Frustrating spins 1 on an edge-capped square

All 5 sites have spin s = 1. H = Σ J Sᵢ·Sⱼ over 6 bonds:
J = 3 on 1–5, 2–5
J = 1 on 1–4, 2–3
J = x on 1–2, 3–4
As x rises from 0, bound the first point x* at which the ground state's total spin changes.

Bounds are rounded outwards (lower ones down, upper ones up), and the intercepts and slopes of the states' lines are rounded up. Percentages come from the printed bounds.

Write H = A + xB. For x ≤ 0, Lieb–Mattis applies to the sublattices {1,2} and {3,4,5}, of spins 2×1 = 2 and 3×1 = 3, so S = 1. Let E be the lowest energy with S = 1, and F that of the other 5 sectors. Certified diagonalization (<0.1 s) gives, at x = 0:
S | multiplets | energy ≥ | slope ⟨B⟩ ≤
0 | 6 | −10.967 | −0.268
1 | 15 | −11.527 | 1.828
2 | 15 | −9.955 | 1.963
3 | 10 | −7.698 | 1.999
4 | 4 | −1.406 | 2.001
The one sector left out has energy ≥ 7.999.

Split B into solvable pieces:
  S₁·S₂ ≥ −1×(1 + 1) = −2
  S₃·S₄ ≥ −1×(1 + 1) = −2
So B ≥ −2 − 2 = −4. By Weyl, F ≥ −10.967 − 4x while E's state at x = 0 gives E ≤ −11.526 + 1.828x, so x* ≥ 0.559/5.828 ≥ 0.0959.

E and F are concave, so they lie above their chords and below their states' lines ⟨A⟩ + x⟨B⟩. The spin holds while one of E's lines is under F's chords, and has changed once one of F's lines is under E's chords. A coarse scan first finds the spin changed at x = 0.5, so start there.
x = 0.5: E ≥ −10.675 with line −11.413 + 1.478x, and F ≥ −11.148 (S = 0) with line −10.907 − 0.479x.
  −11.526 + 1.828x minus F's chord is −0.559 at 0 and 0.536 at 0.5, so x* ≥ 0.5×0.559/1.095 ≥ 0.255.
  −10.907 − 0.479x minus E's chord is 0.62 at 0 and −0.4715 at 0.5, so x* ≤ 0.5×0.62/1.0915 ≤ 0.285.
x = 0.27: E ≥ −11.0466 with line −11.5099 + 1.7164x, and F ≥ −11.051 (S = 0) with line −10.953 − 0.3626x.
  −11.5099 + 1.7164x minus F's chord is −0.5429 at 0 and 0.004528 at 0.27, so x* ≥ 0.27×0.5429/0.547428 ≥ 0.2677.
  −10.953 − 0.3626x minus E's chord is 0.574 at 0 and −0.004302 at 0.27, so x* ≤ 0.27×0.574/0.578302 ≤ 0.2680.

So 0.2677 ≤ x* ≤ 0.2680. The width is 0.11% of the lower end, and Weyl's bound reached 36% of that end. To first order in x, S = 0 would cross at (−10.967 + 11.527)/(1.828 + 0.268) ≈ 0.267. Classical spins start to cant near 0.349. Further diagonalization finds a ground state with S = 0 at x = 0.269, 0.5, 1, 1.5, 2, 3 and 5; S = 1 at x = 10.